Local energies for hard-core bosons on a graph of six sites and ten bonds

The bonds ⟨ij⟩ are 1–2, 1–3, 1–4, 2–4, 2–5, 3–4, 3–5, 3–6, 4–6, 5–6. N bosons, at most one to a site, have H = Σ [V nᵢnⱼ − t(bᵢ†bⱼ + bⱼ†bᵢ)]. Enclose the lowest eigenvalue E₀ for
  (a) N = 3; t = 1 on 1–3, 2–5, 4–6 and 2 elsewhere; V = 1 on 2–5, 6 on 1–3, 1–4, 3–6, 4–6 and −2 elsewhere
  (b) N = 3; t = 1; V = 8

Bounds are rounded outwards (lower ones down, upper ones up). Percentages come from the rounded numbers as printed.

(a) No off-diagonal element is positive, so by Perron–Frobenius some ground state is nonnegative and has every symmetry. Up to the site permutation (1 6)(2 5)(3 4), the amplitudes (with their weights) are ψ₁ on 111000 (2), ψ₂ on 110100 (2), ψ₃ on 110010 (2), ψ₄ on 110001 (2), ψ₅ on 101100 (2), ψ₆ on 101010 (2), ψ₇ on 101001 (2), ψ₈ on 100110 (2), ψ₉ on 011100 (2), ψ₁₀ on 011010 (2). The weight w counts the configurations that share an amplitude. H is symmetric for the squared norm Σ wψ², and ⟨H⟩ = Σ wψ(Hψ)/Σ wψ². On the amplitudes, H acts as
  (Hψ)₁ = 4ψ₁ − 2ψ₂ − 2ψ₃ − 2ψ₄ − 2ψ₅ − ψ₆ − 2ψ₉
  (Hψ)₂ = −2ψ₁ + 2ψ₂ − ψ₄ − ψ₈ − ψ₉
  (Hψ)₃ = −2ψ₁ − ψ₃ − 2ψ₄ − 2ψ₈ − 3ψ₁₀
  (Hψ)₄ = −2ψ₁ − ψ₂ − 2ψ₃ − 3ψ₄ − 2ψ₆ − 2ψ₇ − ψ₈
  (Hψ)₅ = −2ψ₁ + 10ψ₅ − 3ψ₇ − 2ψ₈ − 2ψ₉
  (Hψ)₆ = −ψ₁ − 2ψ₄ + 4ψ₆ − 2ψ₇ − 2ψ₈ − 2ψ₉ − 2ψ₁₀
  (Hψ)₇ = −2ψ₄ − 3ψ₅ − 2ψ₆ + 10ψ₇ − 2ψ₈
  (Hψ)₈ = −ψ₂ − 2ψ₃ − ψ₄ − 2ψ₅ − 2ψ₆ − 2ψ₇ + 6ψ₈ − ψ₉ − 2ψ₁₀
  (Hψ)₉ = −2ψ₁ − ψ₂ − 2ψ₅ − 2ψ₆ − ψ₈ − 5ψ₉ − 2ψ₁₀
  (Hψ)₁₀ = −3ψ₃ − 2ψ₆ − 2ψ₈ − 2ψ₉ − 3ψ₁₀
The row sums are −7, −3, −10, −13, 1, −7, 1, −7, −15, −12, so E₀ ≥ −15 (Gershgorin).

For any positive ψ, the lowest level is a weighted average of the entry-by-entry ratios Hψ/ψ, as the overlap of ψ with that nonnegative ground state shows. So the least ratio is a lower bound (Barta), while ⟨H⟩ is an upper bound. ψ = (3, 2, 4, 4, 2, 3, 2, 3, 6, 5) gives Hψ = (−27, −15, −39, −41, −10, −31, −6, −26, −61, −51), with ratios of about −9, −7.5, −9.75, −10.25, −5, −10.33, −3, −8.67, −10.17, −10.2. The least gives E₀ ≥ −31/3 ≥ −10.3334, and ⟨H⟩ = (−162 − 60 − 312 − 328 − 40 − 186 − 24 − 156 − 732 − 510)/(18 + 8 + 32 + 32 + 8 + 18 + 8 + 18 + 72 + 50) = −1255/132 ≤ −9.5075.

ψ = (9, 6, 13, 13, 5, 10, 4, 9, 20, 17) gives Hψ = (−88, −48, −126, −126, −38, −95, −39, −83, −197, −168), with ratios of about −9.78, −8, −9.69, −9.69, −7.6, −9.5, −9.75, −9.22, −9.85, −9.88. The least gives E₀ ≥ −168/17 ≥ −9.8824, and ⟨H⟩ = (−1584 − 576 − 3276 − 3276 − 380 − 1900 − 312 − 1494 − 7880 − 5712)/(162 + 72 + 338 + 338 + 50 + 200 + 32 + 162 + 800 + 578) ≤ −9.6595.

Hence −9.8824 ≤ E₀ ≤ −9.6595, a gap of 3.9% of the trial energy's depth below the best unsymmetrized configuration (at −4). Numerically (uncertified) E₀ ≈ −9.6738, so the lower bound has 94% of the slack.

(b) Now
  (Hψ)₁ = 16ψ₁ − ψ₂ − ψ₃ − ψ₄ − ψ₅ − ψ₆ − ψ₉
  (Hψ)₂ = −ψ₁ + 24ψ₂ − ψ₄ − ψ₈ − ψ₉
  (Hψ)₃ = −ψ₁ + 16ψ₃ − ψ₄ − ψ₈ − 2ψ₁₀
  (Hψ)₄ = −ψ₁ − ψ₂ − ψ₃ + 7ψ₄ − ψ₆ − ψ₇ − ψ₈
  (Hψ)₅ = −ψ₁ + 24ψ₅ − 2ψ₇ − ψ₈ − ψ₉
  (Hψ)₆ = −ψ₁ − ψ₄ + 16ψ₆ − ψ₇ − ψ₈ − ψ₉ − ψ₁₀
  (Hψ)₇ = −ψ₄ − 2ψ₅ − ψ₆ + 15ψ₇ − ψ₈
  (Hψ)₈ = −ψ₂ − ψ₃ − ψ₄ − ψ₅ − ψ₆ − ψ₇ + 8ψ₈ − ψ₉ − ψ₁₀
  (Hψ)₉ = −ψ₁ − ψ₂ − ψ₅ − ψ₆ − ψ₈ + 15ψ₉ − ψ₁₀
  (Hψ)₁₀ = −2ψ₃ − ψ₆ − ψ₈ − ψ₉ + 15ψ₁₀
The row sums are 10, 20, 11, 1, 19, 10, 10, 0, 9, 10, so E₀ ≥ 0.

ψ = (2, 1, 2, 6, 1, 2, 2, 6, 2, 2) gives Hψ = (18, 8, 14, 27, 10, 12, 14, 30, 16, 16), with ratios 9, 8, 7, 4.5, 10, 6, 7, 5, 8, 8. The least gives E₀ ≥ 9/2 = 4.5, and ⟨H⟩ = (72 + 16 + 56 + 324 + 20 + 48 + 56 + 360 + 64 + 64)/(8 + 2 + 8 + 72 + 2 + 8 + 8 + 72 + 8 + 8) = 270/49 ≤ 5.5103.

ψ = (3, 2, 4, 16, 2, 4, 4, 13, 3, 3) gives Hψ = (17, 13, 26, 82, 21, 22, 23, 66, 18, 17), with ratios of about 5.67, 6.5, 6.5, 5.125, 10.5, 5.5, 5.75, 5.08, 6, 5.67. The least gives E₀ ≥ 66/13 ≥ 5.0769, and ⟨H⟩ = (102 + 52 + 208 + 2624 + 84 + 176 + 184 + 1716 + 108 + 102)/(18 + 8 + 32 + 512 + 8 + 32 + 32 + 338 + 18 + 18) = 1339/254 ≤ 5.2717.

Hence 5.0769 ≤ E₀ ≤ 5.2717, a gap of 7.1% of the trial energy's depth below the best unsymmetrized configuration (at 8). Numerically E₀ ≈ 5.2469, so the lower bound has 87% of the slack.